Ground-state bootstrap of an anharmonic well in a magnetic field

A spinless particle of unit mass and charge moves in ℝ², with ħ = 1, in a uniform field B = 1 across the plane. H = ½(p − A)² + V, with A = ½B(−y, x) and
  V = x⁴ − y² + 0.5y⁴ + 0.5x²y² − 0.25y.
Bound the ground energy E₀ on both sides.

Bounds, including those on V and trial energies, are rounded outwards (lower ones down, upper ones up). Widths, growth factors and percentages come from the printed numbers, and keep two significant digits.

Expanded,
  H = 0.5p_x² + 0.5p_y² − 0.5xp_y + 0.5yp_x + x⁴ + 0.5x²y² + 0.5y⁴ + 0.125x² − 0.875y² − 0.25y.
Means are averaged over the symmetry x → −x with complex conjugation. The equations of motion are
  i[H, x] = p_x + 0.5y
  i[H, y] = p_y − 0.5x
  i[H, p_x] = 0.5p_y − 4x³ − xy² − 0.25x
  i[H, p_y] = −0.5p_x − x²y − 2y³ + 1.75y + 0.25
and stationarity gives
  O = x: ⟨p_x⟩ + 0.5⟨y⟩ = 0
  O = p_y: −0.5⟨p_x⟩ − ⟨x²y⟩ − 2⟨y³⟩ + 1.75⟨y⟩ + 0.25 = 0
  O = xy: ⟨xp_y⟩ + ⟨yp_x⟩ − 0.5⟨x²⟩ + 0.5⟨y²⟩ = 0
  O = xp_x: ⟨p_x²⟩ + 0.5⟨xp_y⟩ + 0.5⟨yp_x⟩ − 4⟨x⁴⟩ − ⟨x²y²⟩ − 0.25⟨x²⟩ = 0
  O = yp_y: ⟨p_y²⟩ − 0.5⟨xp_y⟩ − 0.5⟨yp_x⟩ − ⟨x²y²⟩ − 2⟨y⁴⟩ + 1.75⟨y²⟩ + 0.25⟨y⟩ = 0
No operator lowers the ground energy, so ⟨O†[H, O]⟩ ≥ 0:
  O = x − iy: −⟨xp_y⟩ + ⟨yp_x⟩ + 0.5⟨x²⟩ + 0.5⟨y²⟩ + 1 ≥ 0
  O = p_x + ip_y: −0.5⟨p_x²⟩ − 0.5⟨p_y²⟩ + 4⟨x³p_y⟩ − ⟨x²yp_x⟩ + ⟨xy²p_y⟩ − 2⟨y³p_x⟩ + 0.25⟨xp_y⟩ + 1.75⟨yp_x⟩ + 0.25⟨p_x⟩ + 6.5⟨x²⟩ + 3.5⟨y²⟩ − 0.75 ≥ 0
  O = p_x − ip_y: 0.5⟨p_x²⟩ + 0.5⟨p_y²⟩ − 4⟨x³p_y⟩ + ⟨x²yp_x⟩ − ⟨xy²p_y⟩ + 2⟨y³p_x⟩ − 0.25⟨xp_y⟩ − 1.75⟨yp_x⟩ − 0.25⟨p_x⟩ + 6.5⟨x²⟩ + 3.5⟨y²⟩ − 0.75 ≥ 0
  O = p_x − ix: −⟨p_x²⟩ + 0.5⟨xp_y⟩ − 0.5⟨yp_x⟩ − 4⟨x⁴⟩ − ⟨x²y²⟩ + 5.75⟨x²⟩ + 0.5⟨y²⟩ + 0.625 ≥ 0
  O = p_y − iy: −⟨p_y²⟩ + 0.5⟨xp_y⟩ − 0.5⟨yp_x⟩ − ⟨x²y²⟩ − 2⟨y⁴⟩ + 0.5⟨x²⟩ + 4.75⟨y²⟩ + 0.25⟨y⟩ − 0.375 ≥ 0
Products of x and p are Weyl-ordered.

The lowest Landau level and V ≥ −0.758, which a sum of squares proves, give E₀ ≥ −0.258. With mixed moments, H equals 0.35 + v†Gv, where the positive pivots of G's Gaussian elimination show that it is a sum of squares:
  v = (ip_y, p_x, y², x², y, ix, 1), G = [0.5, 0.228, 0.118, 0.059, 0.308, −0.25, −0.143; 0.228, 0.5, 0, 0, 0.25, −0.766, 0; 0.118, 0, 0.5, 0.25, 0, 0.03, −0.553; 0.059, 0, 0.25, 1, 0, 0.015, −0.542; 0.308, 0.25, 0, 0, 0.231, −0.334, −0.007; −0.25, −0.766, 0.03, 0.015, −0.334, 1.209, −0.036; −0.143, 0, −0.553, −0.542, −0.007, −0.036, 0.724], pivots ≈ 0.50, 0.40, 0.46, 0.88, 0.0038, 0.011, 0.031
So E₀ ≥ 0.35.

By themselves, squares O†O with O above weight 2 add nothing, since their leading terms can't cancel. They count in the rows that impose both ⟨O†O⟩ ≥ 0 and ⟨O†[H, O]⟩ ≥ 0. The weights are 1 for x and y and 2 for each momentum. The table has the least and greatest ⟨H⟩ that the constraints allow, for all O up to a weight, from exactly checked semidefinite duals. The width between them is relative to E₀ − min V ≈ 1.62.

constraints | free moments | lower | upper | width | seconds
squares only | 16 | 0.38 | none | — | 0.01
both, weight 2 | 13 | 0.38 | 1.37 | 0.61 | 0.03
both, weight 3 | 27 | 0.847 | 0.97 | 0.076 | 0.07
both, weight 4 | 43 | 0.86169 | 0.8677 | 0.0037 | 0.3
both, weight 5 | 70 | 0.86183871 | 0.861856 | 1.1×10⁻⁵ | 2
both, weight 6 | 99 | 0.86183955 | 0.86183966 | 6.8×10⁻⁸ | 9

A trial state with 46 oscillator states a mode gives E₀ ≤ 0.86183958. With constraints left out at weight 4, each bound's distance from the opposite end of the best interval, [0.86183955, 0.86183958], grows by the factor in brackets:

restriction | lower | upper
momenta appear in no product | 0.831 (×210) | 1.36 (×85)
no product of two momenta | 0.8607 (×7.6) | 0.874 (×2.1)
no O above weight 2 mixes variables | 0.8569 (×33) | 0.896 (×5.8)
⟨O†[H, O]⟩ ≥ 0 only to weight 3, stationarity kept | 0.851 (×72) | 0.97 (×18)
⟨O†O⟩ only to weight 3 | 0.8536 (×55) | 0.931 (×12)

With ⟨H⟩ at most the trial state's energy, the constraints bound other means, beside uncertified values.

mean of | certified at weight 4 | an optimum with squares only
L = xp_y − yp_x | [0.0933, 0.0954] | 0.17
x² + y² | [0.8540, 0.8571] | 1.25
y | [0.3216, 0.3269] | 0.063
x² − y² | [−0.3427, −0.3394] | −0.65
(x² + y²)² | [1.3043, 1.3103] | 1.59

The trial states (x + iy)ᵐ exp(−(x² + y²)/4v) have energies
  m = 0: 0.25/v − 0.75v + 5v² ≤ 1.054 at v = 0.32
  m = 1: 0.5/v − 0.5 − 1.5v + 15v² ≤ 2.041 at v = 0.27
At B = 0, weight 4 and a trial state put the ground energy in [0.77644, 0.77659], so the diamagnetic shift is in [0.085249, 0.085400]. Keeping the zero-field state adds B²⟨x² + y²⟩/8 ≈ 0.1091, which is 28% above the shift's upper bound. In other fields, at weight 4:

B | E₀ | ⟨xp_y − yp_x⟩
0.5 | [0.7981, 0.8056] | [0.0437, 0.0482]
1.5 | [0.9631, 0.9676] | [0.1517, 0.1595]
2 | [1.0966, 1.0997] | [0.2285, 0.2363]